A parabolic quantum dot with Dresselhaus coupling in a magnetic field

An electron in the continuum plane has H = ½π² + 18r² + 1.25(σ_xπ_x − σ_yπ_y) − 0.25σ_z, with π = p + 1.75(−y, x) for a field B = 3.5, Pauli matrices σ and ħ = m = e = 1. Enclose E, the lowest level with J = L_z − σ_z/2 = −5/2.

Bounds, including intermediate ones, are rounded outwards (lower ones down, upper ones up). Relative gaps and percentages come from the printed numbers.

The Fock–Darwin frequencies are Ω = √(36 + 3.0625) = 6.25 and Ω ± B/2 = 8 and 4.5. With n₊ and n₋ circular quanta, L_z = n₊ − n₋ and the energy is 6.25 + 8n₊ + 4.5n₋ − 0.25σ_z. The coupling raises n₊ while turning ↓ to ↑, with the squared element (1.25·8)²(n₊ + 1)/6.25 = 16(n₊ + 1), and raises n₋ while turning ↑ to ↓, with 5.0625(n₋ + 1). The sector is a chain with energies aᵢ and bonds bᵢ from i to i + 1:
i | n₊, n₋, spin | aᵢ | bᵢ²
0 | 0, 2, ↑ | 15 | 15.1875
1 | 0, 3, ↓ | 20 | 16
2 | 1, 3, ↑ | 27.5 | 20.25
3 | 1, 4, ↓ | 32.5 | 32
4 | 2, 4, ↑ | 40 | 25.3125
5 | 2, 5, ↓ | 45 | 48
6 | 3, 5, ↑ | 52.5 | 30.375
7 | 3, 6, ↓ | 57.5 | 64

Read as a gauge field, the coupling costs 1.5625, and the diamagnetic inequality gives H ≥ 6 − 1.5625 − 0.25 = 4.1875. Completing a square on each mode instead leaves 6.25 + 0.25 − 2 for ↓ and 6.25 − 0.25 − 1.125 for ↑, so H ≥ 4.5.

Cutting the chain gives upper bounds. For lower bounds, Cauchy–Schwarz trades each bond b of the tail for shifts −w and −b²/w of its two sites. If the tail then stays above ε, there are at most as many levels below ε as negative pivots dᵢ = aᵢ − ε − bᵢ²/dᵢ₊₁.

Keep 3 sites, with w alternating between 1.1 and 1.3 from b₂ on. Site 3 becomes 32.5 − 1.3 − 20.25/1.1 ≥ 12.790, and site 4 becomes 40 − 1.1 − 32/1.3 ≥ 14.284. Every two sites these rise by 7.9 and 0.19. At ε = 12.576:
  d₂ = 14.924 − 1.1 ≈ 13.824
  d₁ = 7.424 − 16/13.824 ≈ 6.26659
  d₀ = 2.424 − 15.1875/6.26659 ≈ 0.00043
With no negative pivots, E ≥ 12.576. The plain cut at ε = 12.600 has
  d₂ = 14.9
  d₁ = 7.4 − 16/14.9 ≈ 6.32617
  d₀ = 2.4 − 15.1875/6.32617 ≈ −0.00074
With one negative pivot, E ≤ 12.600.

Keep 6 sites, with w alternating between 1.3 and 0.7 from b₅ on. Site 6 becomes 52.5 − 0.7 − 48/1.3 ≥ 14.8769230, and site 7 becomes 57.5 − 1.3 − 30.375/0.7 ≥ 12.8071428. Every two sites these rise by 0.19 and 5.3. At ε = 12.5767231:
  d₅ = 32.4232769 − 1.3 ≈ 31.12328
  d₄ = 27.4232769 − 25.3125/31.12328 ≈ 26.609979
  d₃ = 19.9232769 − 32/26.609979 ≈ 18.7207205
  d₂ = 14.9232769 − 20.25/18.7207205 ≈ 13.84158776
  d₁ = 7.4232769 − 16/13.84158776 ≈ 6.267340148
  d₀ = 2.4232769 − 15.1875/6.267340148 ≈ 0.000000097
With no negative pivots, E ≥ 12.5767231. The plain cut at ε = 12.5767252 has
  d₅ = 32.4232748
  d₄ = 27.4232748 − 25.3125/32.423275 ≈ 26.6425856
  d₃ = 19.9232748 − 32/26.6425856 ≈ 18.72219017
  d₂ = 14.9232748 − 20.25/18.72219017 ≈ 13.84167057
  d₁ = 7.4232748 − 16/13.84167057 ≈ 6.26734496
  d₀ = 2.4232748 − 15.1875/6.26734496 ≈ −0.00000014
With one negative pivot, E ≤ 12.5767252.

In exact arithmetic, with gaps relative to the oscillator energy 6.25:
sites | first w | lower | upper | relative gap | seconds
1 | 2.5 | 12.4 | 15.1 | 0.43 | 0.03
2 | 1.3 | 12.53 | 12.87 | 0.054 | 0.04
3 | 1.1 | 12.576 | 12.600 | 0.0038 | 0.04
4 | 1.3 | 12.5765 | 12.5782 | 2.7e-4 | 0.04
5 | 0.82 | 12.576722 | 12.576770 | 7.7e-6 | 0.04
6 | 1.3 | 12.5767231 | 12.5767252 | 3.4e-7 | 0.04
8 | 1.3 | 12.57672328608 | 12.57672328707 | 1.6e-10 | 0.04

The eigenstate's weights on sites 0 to 5 are about 0.7038, 0.2721, 0.0227, 0.0013, 5.9e-5 and 1.5e-6 (uncertified). They give ⟨σ_z⟩ ≈ 0.453. Second-order perturbation theory from site 0 gives 15 − 15.1875/5 ≈ 11.963, which is below the best lower bound by 9.8% of 6.25.

The lowest level at six values of J:
J | without the coupling | lower | upper
3/2 | 14.5 | 11.37741 | 11.37742
1/2 | 6.5 | 4.70263 | 4.70264
−1/2 | 6 | 4.94902 | 4.94903
−3/2 | 10.5 | 8.69674 | 8.69675
−5/2 | 15 | 12.57672 | 12.57673
−7/2 | 19.5 | 16.53640 | 16.53641
Of these, J = 1/2 is the lowest. Any other J has n₊ ≥ 2 or n₋ ≥ 4, so its quanta carry at least 16. Completing squares with a share 0.35 of that energy absorbs the coupling, and leaves at least 6.25 + 0.65·16 + min(0.25 − 2/0.35, −0.25 − 1.125/0.35) ≥ 11.185, so J = 1/2 is the ground state.